Pairing of 11 active protons in orbits of a spherical Nilsson potential: quasi-spin bounds

Above a frozen core, the model keeps seven levels (0p1/2, 0d5/2, 0d3/2, 1s1/2, 0f7/2, 0f5/2, 1p3/2) at ε = 0, 5.8, 8.2, 8.4, 12.7, 16.1, 16.5 MeV, with room for 1, 3, 2, 1, 4, 3, 2 time-reversed pairs. Of the 11 protons, one in 0d5/2 stays unpaired (seniority 1), and its fixed energy 5.8 is left out. With p_j pairs in level j, and S₊ = Σ S_j₊ creating a pair in any state,
H = 11.6 p₂ + 16.4 p₃ + 16.8 p₄ + 25.4 p₅ + 32.2 p₆ + 33 p₇ − G S₊S₋, G = 1 MeV.
Bound the lowest energy E in this sector.

Bounds are rounded outwards (lower ones down, upper ones up), and the terms that go into them to the safe side. Gaps come from the printed numbers, unless stated otherwise.

Blocking leaves Ω = 1, 2, 2, 1, 4, 3, 2 places for 5 pairs. The levels are quasi-spins 1/2, 1, 1, 1/2, 2, 3/2, 1, with S_j₊S_j₋ = p_j(Ω_j − p_j + 1). The Fermi sea p = (1, 2, 2, 0, 0, 0, 0) gives E ≤ 56 − 1·(1·1 + 2·1 + 2·1) = 51. The total quasi-spin is ≤ 15/2, so its Casimir gives S₊S₋ ≤ 5·11 = 55 and E ≥ 56 − 1·55 = 1. The state φ that attains 55 fills each level to 1/3, and has energy (1/3)·337 − 55 ≤ 57.34.

Cauchy–Schwarz. With weights w = 0.12, 0.18, 0.18, 0.1, 0.22, 0.12, 0.08 of sum 1, S₊S₋ ≤ Σ S_j₊S_j₋/w_j, so H ≥ Σ f_j(p_j) with convex f_j:
f₁ = −(1/0.12) p(2 − p), increments −8.33
f₂ = 11.6 p − (1/0.18) p(3 − p), increments 0.49, 11.60
f₃ = 16.4 p − (1/0.18) p(3 − p), increments 5.29, 16.40
f₄ = 16.8 p − (1/0.1) p(2 − p), increments 6.80
f₅ = 25.4 p − (1/0.22) p(5 − p), increments 7.22, 16.31, 25.40, 34.49
f₆ = 32.2 p − (1/0.12) p(4 − p), increments 7.20, 23.87, 40.53
f₇ = 33 p − (1/0.08) p(3 − p), increments 8.00, 33.00
The 5 smallest increments end at 7.20 (next: 7.22) and give p = (1, 1, 1, 1, 0, 1, 0), so E ≥ −8.334 + 0.488 + 5.288 + 6.8 + 0 + 7.2 + 0 ≥ 11.44.

Pair vibrations (RPA). Close the lowest four levels, with six pairs and energy 72.8. Let b = S_j₋/√Ω_j above and S_j₊/√Ω_j below. Then b†b is at most the number of excitations and [b, b†] ≤ 1, so Bogoliubov's sum of squares for true bosons, if stable, still bounds H from below. Give the bosons the coupling 0.42, and bound the other 0.58 of G by the Casimir. The modes solve
1/z + 2/(z − 11.6) + 2/(z − 16.4) + 1/(z − 16.8) + 4/(25.4 − z) + 3/(32.2 − z) + 2/(33 − z) = 1/0.42.
At z = 19.506 the left side is at most 0.05127 + 0.25298 + 0.64392 + 0.36955 + 0.67866 + 0.23634 + 0.14822 < 1/0.42, so this chemical potential is stable, and the roots below that are ≤ 0.412, 12.409, 16.653 and 19.506. Their shifts from the closed levels give the zero-point energy, and the missing pair counts at the chemical potential, so E ≥ 72.8 − 19.506 − (0.412 − 0) − (12.409 − 11.6) − (16.653 − 16.4) − (19.506 − 16.8) − 0.58·55 ≥ 17.21.

Two-level pieces. Write H as a sum of six pieces, each with one step of the spectrum and a share of G, so that E is at least the sum of their minima. With q pairs above level k, a piece is tridiagonal in q, for two quasi-spins that Perron–Frobenius makes maximal.
k | piece | quasi-spins | q | lowest ≥
1 | 11.6 q − 0.01 S₊S₋ | 1/2, 7 | 4 to 5 | 45.949
2 | 4.8 q − 0.23 S₊S₋ | 3/2, 6 | 2 to 5 | 2.356
3 | 0.4 q − 0.03 S₊S₋ | 5/2, 5 | 0 to 5 | −0.625
4 | 8.6 q − 0.51 S₊S₋ | 3, 9/2 | 0 to 5 | −10.938
5 | 6.8 q − 0.21 S₊S₋ | 5, 5/2 | 0 to 5 | −7.322
6 | 0.8 q − 0.01 S₊S₋ | 13/2, 1 | 0 to 2 | −0.461
Piece 1 has diagonal (45.95, 57.5) and off-diagonal −0.01·(√50). Shifted by −45.949, its pivots are 0.00100, 6.6 > 0.
Piece 2 has diagonal (3.85, 6.58, 10.23, 14.8) and off-diagonal −0.23·(√90, 12, √120). Shifted by −2.356, its pivots are 1.49, 1.04, 0.530, 0.47 > 0.
Piece 6 has diagonal (−0.45, 0.38, 1.25) and off-diagonal −0.01·(√90, √80). Shifted by 0.461, its pivots are 0.0110, 0.0228, 1.4 > 0.
Summing all six, E ≥ 28.95.

Barta. No off-diagonal element of H is positive, so E is at least the least local energy Hψ/ψ of any ψ > 0. With the amplitude Π x_j^p_j on each placement of the 5 pairs, Hψ/ψ = Σ 2ε_j p_j − G[5 + (Σ p_j/x_j)(Σ (Ω_j − p_j) x_j)]. For x = 1, 0.743, 0.49, 0.469, 0.257, 0.199, 0.194, the five lowest of the 215 fillings p and the highest are
(0, 0, 0, 0, 4, 1, 0): 133.8 − 1·(5 + 20.59·4.721) ≥ 31.59
(0, 0, 0, 0, 0, 3, 2): 162.6 − 1·(5 + 25.385·4.963) ≥ 31.61
(1, 0, 0, 0, 4, 0, 0): 101.6 − 1·(5 + 16.565·3.92) ≥ 31.66
(0, 0, 0, 0, 4, 0, 1): 134.6 − 1·(5 + 20.719·4.726) ≥ 31.68
(1, 2, 2, 0, 0, 0, 0): 56 − 1·(5 + 7.774·2.482) ≥ 31.70
(0, 2, 1, 0, 0, 0, 2): 105.6 − 1·(5 + 15.042·3.584) ≥ 46.68
So E ≥ 31.59.

The projected BCS state (S₁₊ + 0.52 S₂₊ + 0.35 S₃₊ + 0.34 S₄₊ + 0.17 S₅₊ + 0.12 S₆₊ + 0.11 S₇₊)⁵|blocked⟩/5! has a squared norm of about 0.0206, the t⁵ coefficient of (1 + t) (1 + 0.2704 t)² (1 + 0.1225 t)² (1 + 0.1156 t) (1 + 0.0289 t)⁴ (1 + 0.0144 t)³ (1 + 0.0121 t)². It has ⟨p⟩ ≈ 0.910, 1.43, 1.02, 0.496, 0.700, 0.278, 0.158 and, from unrounded values, Σ 2ε_j⟨p_j⟩ ≤ 73.7135 and ⟨S₊S₋⟩ ≥ 37.6547, so E ≤ 73.7135 − 1·37.6547 ≤ 36.059. Barta's least and greatest local energies Hψ/ψ for a converged ψ > 0 (215 components, 30 ms) give 35.974 ≤ E ≤ 35.975, with ⟨p⟩ ≈ 0.912, 1.45, 1.03, 0.496, 0.690, 0.261, 0.162. That upper bound is a gain of 15.025 MeV on the sea, of which this projected state misses 0.56%.

The column G = 1 gives the gap from each lower bound above to 35.975, as a share of that gain. The other two use their own gains, and retuned, unrounded bounds.
method | G = 0.25 | G = 1 | G = 4 | time
Casimir | 1613% | 233% | 34% | <1 ms
Cauchy–Schwarz | 638% | 163% | 55% | 0.1 s
bosons | 97% | 125% | 23% | 0.3 s
two-level pieces | 182% | 47% | 2.8% | 0.2 s
Barta | 130% | 29% | 1.3% | 50 ms